Exactly solvable pieces for the mixed-spin (1, 5/2) Heisenberg model on the two-sublattice square lattice

Spins 1 (A sites) and 5/2 (B sites) sit on the infinite square lattice. Its 2D cell has two sites (A, B), and B(1,0) is B shifted by (1,0) cells. Each cell's four bonds are equivalent, with J = 1: A–B, A–B(1,0), A–B(0,1), A–B(1,1).
H = Σ J Sᵢ·Sⱼ counts each bond once, with ħ = 1. Bound the ground-state energy per site, e.

Decimal bounds are rounded outwards (lower ones down, upper ones up). Gaps and percentages come from the printed numbers.

Let c be the mean of ⟨S·S⟩ over the bonds. There are 2 bonds per site, so e = 2c. An operator inequality on a small piece, averaged over its symmetry copies, constrains c in any state. Minimizing e under such constraints gives a lower bound. A piece's sites are numbered as listed, and a sum of spins shares its letter with its quantum number.

Single bonds allow −7/2 ≤ c ≤ 5/2 for spins 1 and 5/2, so e ≥ −7, with the optimum c = −7/2.

Stars.
(a) On the four-arm star {A, B, B(1,0), B(0,1), B(1,1)}, K = S₂+S₃+S₄+S₅ and T = S₁+K give S₁·K = (1/2)T(T+1) − (1/2)K(K+1) − 1, with minimum −11 at (K, T) = (10, 9) (next −10 at (9, 8), then −9 at (8, 7)). Its four bonds give 4c ≥ −11, which the last optimum's −14 violates.
By (a), e = (1/2)(4c) ≥ −11/2, now at c = −11/4.

Complete multipartite pieces.
(b) On the square {A, A(1,0), B(1,0), B(1,1)} (opposite corners first), K = S₁+S₂, L = S₃+S₄ and T = K+L give K·L = (1/2)T(T+1) − (1/2)L(L+1) − (1/2)K(K+1), with minimum −12 at (K, L, T) = (2, 5, 3) (next −10 at (2, 4, 2)). Its four bonds give 4c ≥ −12, which the last optimum's −11 satisfies.
They gain nothing, as c = −11/4 still satisfies the one inequality kept for these pieces.

Trial states give upper bounds.
Put B down and A up in every cell. Then 4 of 4 bonds are antiparallel, so c = −5/2 and e ≤ −5.
On each antiparallel bond, with i up and j down, now apply exp(−2iθ SˣᵢSʸⱼ), and write s = sin θ, u = cos θ. These gates commute, and a partner of spin S shortens a site's mean spin by u^(2S). Summing 2S over a site's partners gives m = 20 (A) and 8 (B). With g = uᵐ⁻¹, a gated bond's ⟨S·S⟩ is multiplied by gᵢgⱼ + s(gᵢ + gⱼ):
  c = −(5/2)u²⁶ − (5/2)su⁷ − (5/2)su¹⁹
At s = 0.07, c ≈ −2.68439 and e ≤ −5.3687.

Each row keeps the pieces above it, except in the last column. Gaps run from the exact fractions above to the −5.3687 of the gated state, relative to its magnitude.
pieces added | inequalities kept for these pieces (the strongest for each left side) | e ≥ | gap | e ≥ from these and single bonds
single bonds | 2 | −7.0000 | 30% | −7.0000
stars | 1 | −5.5000 | 2.4% | −5.5000
complete multipartite pieces | 1 | −5.5000 | 2.4% | −6.0000
The last column also rests on:
  for complete multipartite pieces, e = (1/2)(4c) ≥ −6

So −5.5000 ≤ e ≤ −5.3687.